The hyperfine ground state of an organic radical with 16 nuclei

A spin 1/2, S₁, has H = Σ A S₁·I (model values, MHz) with 6 × ¹⁹F (I = 1/2, A = 60), 4 × ¹³C (I = 1/2, A = 4), 2 × ¹H (I = 1/2, A = −1), 2 × ¹⁴N (I = 1, A = −15) and 2 × ¹⁹F (I = 1/2, A = −40). Bound the lowest energy E₀.

Bounds are rounded outwards (lower ones down, upper ones up), term by term in the sums for δ. Errors come from the printed bounds.

E₀ is at least the sum of the minima of H's parts, and for spins a ≤ b a dot product lies between −a(b+1) and ab. Nucleus by nucleus, E₀ ≥ −6×60×(1/2)×(1/2 + 1) − 4×4×(1/2)×(1/2 + 1) − 2×1×(1/2)×(1/2) − 2×15×(1/2)×1 − 2×40×(1/2)×(1/2) = −317.5.

Call the groups' total spins S₂ to S₆. A star of bonds has no sign problem, so by Perron–Frobenius the ground state has each at its largest size, K = 6×1/2 = 3 for S₂, 4×1/2 = 2 for S₃, 2×1/2 = 1 for S₄, 2×1 = 2 for S₅ and 2×1/2 = 1 for S₆. Lieb–Mattis gives its total spin, S = |3 + 2 − 1 − 2 − 1 − 1/2| = 1/2. The collinear state gives E₀ ≤ −(1/2)×(60×3 + 4×2 + 1×1 + 15×2 + 40×1) = −129.5, and group by group E₀ ≥ −60×(1/2)×(3 + 1) − 4×(1/2)×(2 + 1) − 1×(1/2)×1 − 15×(1/2)×2 − 40×(1/2)×1 = −161.5.

Slice the couplings into nested layers, each with one coupling to a sum of spins S(…):
  56 S₁·S₂ ≥ −56×(1/2)×(3 + 1) = −112
  4 S₁·S(2,3) ≥ −4×(1/2)×(5 + 1) = −12
  −S₁·S₄ ≥ −1×(1/2)×1 = −0.5
  −15 S₁·S₅ ≥ −15×(1/2)×2 = −15
  −40 S₁·S₆ ≥ −40×(1/2)×1 = −20
So E₀ ≥ −159.5.

The negative couplings give at least −35.5, and the positive ones can be treated better. For spin 1/2 and A > 0 the ground state has every group up and the central spin down, mixed with single flip-flops. Its energy is −ΣAK/2 − δ, where the secular equation reads δ = Σ A²K/(2ΣAK + 2δ − A). Here 2ΣAK = 376 and A²K = 60²×3 = 10800, 4²×2 = 32. The right side falls with δ, so upper and lower bounds alternate, starting from half the largest A:
  δ ≤ 30 gives δ ≥ 10800/376 + 32/432 ≥ 28.72 + 0.07 = 28.79
  δ ≥ 28.79 gives δ ≤ 10800/373.58 + 32/429.58 ≤ 28.91 + 0.08 = 28.99
So E₀ ≥ −35.5 − (376/4 + 28.99) = −158.49.

From above, couple spins of sizes a and b to c (a ⊗ b → c), step by step. In a coupled state Sᵢ acts as gᵢS(X) (projection theorem), with g = 1 at first. Joining X to Y adds the energy G times the product S(X)·S(Y), where G = Σ A gᵢgⱼ over the bonds between them:
  Align S(5,6) to 3: g = 1/3 for spin 1 and 2/3 for spin 2.
  S₃ with S₄, 2 ⊗ 1 → 1: product (2 − 6 − 2)/2 = −3, G = 0, energy 0; g scales by (6 − 3)/2 = 3/2 and −1/2.
  S₁ with S₂, 1/2 ⊗ 3 → 5/2: product (8.75 − 0.75 − 12)/2 = −2, G = 60, energy −120; g scales by (0.75 − 2)/8.75 = −1/7 and 8/7.
  S(1,2) with S(5,6), 5/2 ⊗ 3 → 1/2: product (0.75 − 8.75 − 12)/2 = −10, G = −15×(−1/7)×(2/3) − 40×(−1/7)×(1/3) = 10/3, energy −100/3; g scales by (8.75 − 10)/0.75 = −5/3 and 8/3.
  S(1,2,5,6) with S(3,4), 1/2 ⊗ 1 → 1/2: product (0.75 − 0.75 − 2)/2 = −1, G = 4×(5/21)×(3/2) − 1×(−1/2)×(5/21) = 65/42, energy −65/42.
So E₀ ≤ −120 − 100/3 − 65/42 = −6505/42, with S = 1/2.

Diagonalizing 382 states certifies −156.81 ≤ E₀ ≤ −156.80 MHz. Measured from the upper end, and relative to the 27.3 that it gains below the collinear state, the errors are 589% for nuclei, 17% for groups, 9.9% for layers, 6.2% for δ and 7.0% for the coupled state. At total Sᶻ = 1/2, ⟨Sᶻ⟩ ≈ −0.118 for S₁, 0.844 for S₂, 0.959 for S₃, −0.333 for S₄, −0.587 for S₅ and −0.265 for S₆.